Borromean windows of AAABC and its parts, in soft-core wells

Particles move in the three-dimensional continuum at zero total momentum, with H = Σkᵢpᵢ² + gΣxᵢⱼ v(rᵢⱼ), p = −i∇ and v(r) = 4 exp(−(r/0.3)²) − exp(−r²). Here k = ħ²/2m is 1/4 for A, 1 for B and 1/10 for C, and x is 0.2 for AA, 1 for AB, 0.24 for AC and 0.88 for BC. Like particles are bosons. For AAA, AAB, AAC, ABC, AAAB, AAAC, AABC and AAABC, numbered as written, bound the critical g above which H has negative spectrum. Which can be bound while none of their parts is?

Bounds are rounded outwards (lower ones down, upper ones up), which can only narrow a proved window. The table's ratios come from the printed bounds, and are also rounded outwards.

Counting nodes at zero energy shows that p² + gv first binds at g₀ ∈ [3.2572, 3.2573]. So a pair binds at g₀(kᵢ + kⱼ)/x, which is in [8.143, 8.144] for AA, [4.071, 4.072] for AB, [4.750, 4.751] for AC and [4.071, 4.072] for BC.
If the kinetic energy T is at least Σaᵢⱼpᵢⱼ², with each pᵢⱼ conjugate to rᵢⱼ, then H ≥ 0 for g ≤ g₀ min(a/x). The naive shares (kᵢ + kⱼ)/(number of bodies − 1) drop each pair's overall motion, and Hall and Post's (kᵢ + kⱼ)(mᵢ + mⱼ)/Σm do not. Better still, take a simplex with squared edges Dᵢⱼ, put (Dⱼₗ − Dᵢₗ)/2Dᵢⱼ of each spectator's pₗ into pᵢⱼ, match T whenever pᵢ = −pⱼ and the rest vanish, and tune D until a is nearly proportional to x. Shares and their equations are exact rationals, used unrounded, and decimals of a/x are rounded down. In the other direction, a trial state has negative energy above g = ⟨T⟩/⟨−Σxv⟩.

AAA. For AA, the naive a/x = 5/4 gives 4.071, and Hall and Post's 5/3 gives 5.428.

AAB. For AA and AB, the naive a/x = (5/4, 5/8) gives 2.035, and Hall and Post's (20/9, 25/36) gives 2.261. Edges D₁₂ = 21 and D₁₃ = 25 give p₁₂ = (p₁ − p₂)/2 and p₁₃ = (p₁ − p₃)/2 + (2/25)p₂. Matching needs
a₁₂ + 0.3528 a₁₃ = 0.5
(1/4) a₁₂ + 1.3364 a₁₃ = 1.25
so T ≈ 0.1820 p₁₂² + 0.9013 (p₁₃² + p₂₃²). Now a/x ≥ (0.9101, 0.9012), and nothing binds up to 2.935.

AAC. For AA and AC, the naive a/x = (5/4, 35/48) gives 2.375, and Hall and Post's (10/9, 1.134) gives 3.619. Edges D₁₂ = 27 and D₁₃ = 19 give p₁₂ = (p₁ − p₂)/2 and p₁₃ = (p₁ − p₃)/2 − (4/19)p₂. Matching needs
a₁₂ + 1.0097 a₁₃ ≈ 0.5
(1/4) a₁₂ + 1.0838 a₁₃ ≈ 0.35
so T ≈ 0.2267 p₁₂² + 0.2706 (p₁₃² + p₂₃²). Now a/x ≥ (1.133, 1.127), and nothing binds up to 3.670.

ABC. For AB, AC and BC, the naive a/x = (5/8, 35/48, 5/8) gives 2.035, and Hall and Post's (5/12, 49/36, 11/12) gives only 1.357. Edges D₁₂ = 55, D₁₃ = 33 and D₂₃ = 50 give p₁₂ = (p₁ − p₂)/2 + (17/110)p₃, p₁₃ = (p₁ − p₃)/2 − (5/66)p₂ and p₂₃ = (p₂ − p₃)/2 − (11/50)p₁. Matching needs
a₁₂ + 0.3315 a₁₃ + 0.5184 a₂₃ ≈ 1.25
0.1193 a₁₂ + a₁₃ + 0.0784 a₂₃ ≈ 0.35
0.4284 a₁₂ + 0.1800 a₁₃ + a₂₃ ≈ 1.1
so T ≈ 0.8136 p₁₂² + 0.1968 p₁₃² + 0.7160 p₂₃². Now a/x ≥ (0.8135, 0.8198, 0.8136), and nothing binds up to 2.649.

AAAB. For AA and AB, the naive a/x = (5/6, 5/12) gives 1.357, and Hall and Post's (20/13, 0.4807) gives 1.565. Edges D₁₂ = 15 and D₁₄ = 17 give p₁₂ = (p₁ − p₂)/2 and p₁₄ = (p₁ − p₄)/2 + (1/17)(p₂ + p₃). Matching needs
(3/2) a₁₂ + 0.3893 a₁₄ ≈ 0.5
(1/2) a₁₂ + 1.6246 a₁₄ ≈ 1.25
so T ≈ 0.1453 (p₁₂² + p₁₃² + p₂₃²) + 0.7247 (p₁₄² + p₂₄² + p₃₄²). Now a/x ≥ (0.7262, 0.7247), and nothing binds up to 2.360.

AAAC. For AA and AC, the naive a/x = (5/6, 0.4861) gives 1.583, and Hall and Post's (10/11, 0.9280) gives 2.961. Edges D₁₂ = 27 and D₁₄ = 19 give p₁₂ = (p₁ − p₂)/2 and p₁₄ = (p₁ − p₄)/2 − (4/19)(p₂ + p₃). Matching needs
(3/2) a₁₂ + 1.0097 a₁₄ ≈ 0.5
(1/2) a₁₂ + 1.1676 a₁₄ ≈ 0.35
so T ≈ 0.1848 (p₁₂² + p₁₃² + p₂₃²) + 0.2206 (p₁₄² + p₂₄² + p₃₄²). Now a/x ≥ (0.9241, 0.9192), and nothing binds up to 2.994.

AABC. For AA, AB, AC and BC, the naive a/x = (5/6, 5/12, 0.4861, 5/12) gives 1.357, and Hall and Post's (20/19, 0.3289, 1.074, 0.7236) gives only 1.071. Edges D₁₂ = 91, D₁₃ = 108, D₁₄ = 68 and D₃₄ = 92 give p₁₂ = (p₁ − p₂)/2, p₁₃ = (p₁ − p₃)/2 + (17/216)p₂ + (1/9)p₄, p₁₄ = (p₁ − p₄)/2 − (23/136)p₂ − (2/17)p₃ and p₃₄ = (p₃ − p₄)/2 − (5/23)(p₁ + p₂). Matching needs
a₁₂ + 0.3550 a₁₃ + 0.8954 a₁₄ ≈ 0.5
(1/4) a₁₂ + 1.3349 a₁₃ + 0.3841 a₁₄ + 0.5147 a₃₄ ≈ 1.25
(1/4) a₁₂ + 0.1523 a₁₃ + 1.1095 a₁₄ + 0.0799 a₃₄ ≈ 0.35
0.7469 a₁₃ + 0.2924 a₁₄ + a₃₄ ≈ 1.1
so T ≈ 0.1306 p₁₂² + 0.6468 (p₁₃² + p₂₃²) + 0.1561 (p₁₄² + p₂₄²) + 0.5713 p₃₄². Now a/x ≥ (0.6529, 0.6467, 0.6505, 0.6491), and nothing binds up to 2.106.

AAABC. For AA, AB, AC and BC, the naive a/x = (5/8, 5/16, 0.3645, 5/16) gives 1.017, and Hall and Post's (20/23, 0.2717, 0.8876, 0.5978) gives only 0.884. Edges D₁₂ = 88, D₁₄ = 100, D₁₅ = 65 and D₄₅ = 82 give p₁₂ = (p₁ − p₂)/2, p₁₄ = (p₁ − p₄)/2 + (3/50)(p₂ + p₃) + (17/200)p₅, p₁₅ = (p₁ − p₅)/2 − (23/130)(p₂ + p₃) − (9/65)p₄ and p₄₅ = (p₄ − p₅)/2 − (35/164)(p₁ + p₂ + p₃). Matching needs
(3/2) a₁₂ + 0.3872 a₁₄ + 0.9164 a₁₅ ≈ 0.5
(1/2) a₁₂ + 1.6272 a₁₄ + 0.4106 a₁₅ + 0.5090 a₄₅ ≈ 1.25
(1/2) a₁₂ + 0.1735 a₁₄ + 1.2088 a₁₅ + 0.0821 a₄₅ ≈ 0.35
1.0267 a₁₄ + 0.3921 a₁₅ + a₄₅ ≈ 1.1
so T ≈ 0.1109 (p₁₂² + p₁₃² + p₂₃²) + 0.5493 (p₁₄² + p₂₄² + p₃₄²) + 0.1319 (p₁₅² + p₂₅² + p₃₅²) + 0.4843 p₄₅². Now a/x ≥ (0.5546, 0.5493, 0.5496, 0.5503), and nothing binds up to 1.789.

Sums of correlated Gaussians (their number and time in brackets) give upper bounds. The last column is the critical g relative to the g at which one of the cluster's pairs first binds, so it is at most 1.
cluster | critical g ≥ | ≤, small basis | ≤, large basis | ratio
AAA | 5.428 | 6.493 (8, 0.2 s) | 6.470 (32, 2.0 s) | [0.666, 0.795]
AAB | 2.935 | 3.504 (8, 0.09 s) | 3.482 (32, 0.7 s) | [0.720, 0.856]
AAC | 3.670 | 4.386 (8, 0.08 s) | 4.324 (32, 0.7 s) | [0.772, 0.911]
ABC | 2.649 | 3.224 (8, 0.1 s) | 3.172 (32, 0.4 s) | [0.650, 0.780]
AAAB | 2.360 | 2.982 (6, 0.2 s) | 2.962 (28, 2.7 s) | [0.579, 0.728]
AAAC | 2.994 | 3.802 (6, 0.2 s) | 3.759 (28, 3.7 s) | [0.630, 0.792]
AABC | 2.106 | 2.690 (10, 0.1 s) | 2.665 (48, 3.8 s) | [0.517, 0.655]
AAABC | 1.789 | 2.359 (6, 0.3 s) | 2.324 (28, 9.0 s) | [0.439, 0.571]
AAA is bound with no bound part for 6.470 < g ≤ 8.143. AAB is bound with no bound part for 3.482 < g ≤ 4.071. AAC is bound with no bound part for 4.324 < g ≤ 4.750. ABC is bound with no bound part for 3.172 < g ≤ 4.071. AAAB has negative spectrum before any pair does, but AAB is only excluded up to 2.935, so which of them binds first is undecided. AAAC has negative spectrum before any pair does, but AAC is only excluded up to 3.670, so which of them binds first is undecided. AABC has negative spectrum before any pair does, but ABC is only excluded up to 2.649, so which of them binds first is undecided. AAABC has negative spectrum before any pair does, but AABC is only excluded up to 2.106, so which of them binds first is undecided.